A contact force in a linear-plus-quadratic potential

(a) A particle on the line has H = −d²/dx² − 6δ(x) + V with V = x²/4 − |x|/2 (ħ²/2m = 1). Enclose its lowest energy E₀.
(b) As in (a), with V = x²/2 − |x|/2.

Bounds are rounded outwards (lower ones down, upper ones up). Gaps and percentages come from the rounded numbers as printed.

(a) The ground state is even, so work on x > 0. The energy is ∫(ψ′² + Vψ²) − 3ψ(0)². Completing the square with any W gives ∫((ψ′ + Wψ)² + Uψ²), with U = V + W′ − W², plus a boundary term. The boundary term is (W(0) − 3)ψ(0)², so W(0) = 3 gives E₀ ≥ inf U.

For W = 3, U = x²/4 − x/2 − 9, and
  U + 37/4 = x²/4 − x/2 + 1/4 = (1/4)(x − 1)² ≥ 0
so E₀ ≥ −37/4 = −9.25.

With W = 3 + ax, inf U is largest near a = −0.0697. For W = 3 − 3x/40, U = x²/4 − x/2 − 3/40 − (9x²/1600 − 9x/20 + 9), and
  U + 581/64 = 391x²/1600 − x/20 + 1/320 = (1/5)(x − 1/8)² + 71x²/1600 ≥ 0
so E₀ ≥ −581/64 > −9.07813.

With W = 3 + ax/(x + 5), inf U is largest near a = −0.351. For W = 3 − 7x/(20(x + 5)), U = x²/4 − x/2 − 7/(4(x + 5)²) − (53x + 300)²/(400(x + 5)²), and
  (x + 5)²(U + 363/40) = x⁴/4 + 2x³ + 1321x²/400 − 5x/4 + 1/8 = (25/8)(x − 1/5)² + x⁴/4 + 2x³ + 71x²/400 ≥ 0
so E₀ ≥ −363/40 = −9.075.

Upper bound. In this form of the energy a trial state needs no condition at 0. Take ψ = φ = e^(−3x), so that ψ′/φ = −3. Averaging over the normalized φ², ⟨xⁿ⁺¹⟩/⟨xⁿ⟩ = (n + 1)/6, so ⟨x⟩ = 1/6 and ⟨x²⟩ = 1/18. Then
  kinetic = 9
  potential = ⟨x²/4 − x/2⟩ = 1/72 − 1/12 = −5/72
Also ψ(0)²/∫φ² = 6, so E₀ ≤ (9 − 5/72 − 18) = −653/72 < −9.06944.

So −9.07500 ≤ E₀ ≤ −9.06944, a gap of 3.1% of the height above the sum of min V and the bare contact level (0.180). Numerically (uncertified) E₀ ≈ −9.069585. On the same scale the lower bounds −9.25000, −9.07813 and −9.07500 miss it by 100%, 4.7% and 3.0%, and the upper by 0.081%.

(b) The boundary term is (W(0) − 3)ψ(0)², so W(0) = 3 gives E₀ ≥ inf U.

For W = 3, U = x²/2 − x/2 − 9, and
  U + 73/8 = x²/2 − x/2 + 1/8 = (1/2)(x − 1/2)² ≥ 0
so E₀ ≥ −73/8 = −9.125.

With W = 3 + ax, inf U is largest near a = −0.0556. For W = 3 − x/20, U = x²/2 − x/2 − 1/20 − (x²/400 − 3x/10 + 9), and
  U + 1134/125 = 199x²/400 − x/5 + 11/500 = (5/11)(x − 11/50)² + 189x²/4400 ≥ 0
so E₀ ≥ −1134/125 = −9.072.

With W = 3 + ax/(x + 2), inf U is largest near a = −0.116. For W = 3 − x/(8(x + 2)), U = x²/2 − x/2 − 1/(4(x + 2)²) − (23x + 48)²/(64(x + 2)²), and
  (x + 2)²(U + 136/15) = x⁴/2 + 3x³/2 + 769x²/960 − 7x/30 + 1/60 = (x − 1/8)²(x²/2 + 13x/8 + 16/15) + 17x²/128 + 61x/7680 ≥ 0
so E₀ ≥ −136/15 > −9.06667.

Upper bound. Take ψ = φ = e^(−3x), so that ψ′/φ = −3. Averaging over the normalized φ², ⟨xⁿ⁺¹⟩/⟨xⁿ⟩ = (n + 1)/6, so ⟨x⟩ = 1/6 and ⟨x²⟩ = 1/18. Then
  kinetic = 9
  potential = ⟨x²/2 − x/2⟩ = 1/36 − 1/12 = −1/18
Also ψ(0)²/∫φ² = 6, so E₀ ≤ (9 − 1/18 − 18) = −163/18 < −9.05555.

So −9.06667 ≤ E₀ ≤ −9.05555, a gap of 16% of the height above the sum of min V and the bare contact level (0.0694). Numerically (uncertified) E₀ ≈ −9.055598. On the same scale the lower bounds −9.12500, −9.07200 and −9.06667 miss it by 100%, 24% and 16%, and the upper by 0.069%.